A two-electron quantum dot, between two solvable couplings

Two electrons in ℝ² have H = ½(p₁² + p₂² + r₁² + r₂²) + V in oscillator units, with V = 10/r at distance r. In effective atomic units that is ω = 1/100. E is the lowest level with relative angular momentum 1 (a triplet) and an unexcited centre of mass.

Bounds are rounded outwards (lower ones down, upper ones up), and λ's fraction of the way between the solvable couplings is rounded down. Relative errors come from the printed numbers.

Write the state as f(r) times the free r exp(−r²/4). On f, H = 3 + K + V, and means ⟨…⟩ have the weight r³ exp(−r²/2). Here Krᵏ = k rᵏ − k(k + 2) rᵏ⁻². With V = λ/r and ε = E − 3, f = Σcₖrᵏ needs k(k + 2)cₖ = λcₖ₋₁ + (k − 2 − ε)cₖ₋₂, with c₀ = 1.

To end at degree 4 the series needs ε = 4, and then c₁ = (1/3)λ, c₂ = −1/2 + (1/24)λ², c₃ = −(1/10)λ + (1/360)λ³, c₄ = 1/24 − (11/1440)λ² + (1/8640)λ⁴ and c₅ = (17/4200)λ − (1/3360)λ³ + (1/302400)λ⁵. The largest zero of c₅, λ² = 45 + √801, λ ≈ 8.561655, gives the nodeless ground state f ≈ 1 + 2.854r + 2.554r² + 0.8871r³ + 0.1036r⁴.

To end at degree 5 the series needs ε = 5, and then c₁ = (1/3)λ, c₂ = −5/8 + (1/24)λ², c₃ = −(47/360)λ + (1/360)λ³, c₄ = 5/64 − (23/2160)λ² + (1/8640)λ⁴, c₅ = (977/100800)λ − (1/2160)λ³ + (1/302400)λ⁵ and c₆ = −5/3072 + (6151/14515200)λ² − (1/82944)λ⁴ + (1/14515200)λ⁶. The largest zero of c₆, λ ≈ 11.34006, gives likewise f ≈ 1 + 3.780r + 4.733r² + 2.570r³ + 0.6228r⁴ + 0.05492r⁵.

ε(λ) is concave, being a minimum of linear functions, and λ = 10 lies at least 0.51768 of the way from 8.561655 to 11.34006, so ε ≥ 4 + 0.51768 ≥ 4.517. The two exact states, used as trial states, give the tangents 4 + 1.438345 × 0.375767 ≤ 4.5405 and 5 − 1.34006 × 0.345668 ≤ 4.5368, whose slopes are their means of 1/r. The chord can be rescaled. Give the first problem 0.49 of the relative kinetic energy and 0.452 of the trap, and the second the rest. They use 8.561655(0.49³ × 0.452)^¼ + 11.34006(0.51³ × 0.548)^¼ ≈ 9.9997 of λ, so ε ≥ 6√(0.49 × 0.452) + 7√(0.51 × 0.548) − 2 ≥ 4.5243.

At λ = 10 itself, take ε = 4.511, the best from a scan, and stop at degree 5, working with exact coefficients and rounding only for display:
f ≈ 1 + (10/3)r + 3.6028r² + 1.6216r³ + 0.29874r⁴ + 0.015346r⁵
(K + V − 4.511)f ≈ 0.0008039r⁴ + 0.007504r⁵.
Both are positive, so Barta gives ε ≥ 4.511.
With 4.655 and degree 4:
f ≈ 1 + (10/3)r + 3.5848r² + 1.5776r³ + 0.26078r⁴
(K + V − 4.655)f ≈ −0.003173r³ − 0.1708r⁴.
Their signs differ everywhere, so the mean energy is lower and ε ≤ 4.655.

⟨Krᵏ⟩ = 0 and ⟨r⟩ = μ = (3/2)√(π/2) ≈ 1.879971 give ⟨r²⟩ = 4, ⟨r³⟩ = 5μ, ⟨r⁴⟩ = 24, ⟨r⁵⟩ = 35μ, ⟨r⁶⟩ = 192, ⟨r⁷⟩ = 315μ and ⟨r⁸⟩ = 1920, and so on. So Barta's unrounded f has ⟨f²⟩ ≈ 3739.5, mean 4.511 + 0.01711302 and variance 7.546×10⁻⁵. The series ends at degree 6 with one change of sign at λ ≈ 9.117, where the second level is therefore at least 6, and it rises with λ, so Temple subtracts 7.546×10⁻⁵/(6 − 4.52811302).

Against the estimate ε ≈ 4.52807086 from 14 powers:
method | ε | relative error
chord | ≥ 4.517 | 0.24%
rescaled chord | ≥ 4.5243 | 0.083%
series of degree 5 | ≥ 4.511 | 0.38%
Temple | ≥ 4.5280617 | 0.00020%
better tangent | ≤ 4.5368 | 0.19%
series of degree 4 | ≤ 4.655 | 2.8%
mean of Barta's f | ≤ 4.528114 | 0.00095%
Hence 7.5280617 ≤ E ≤ 7.528114.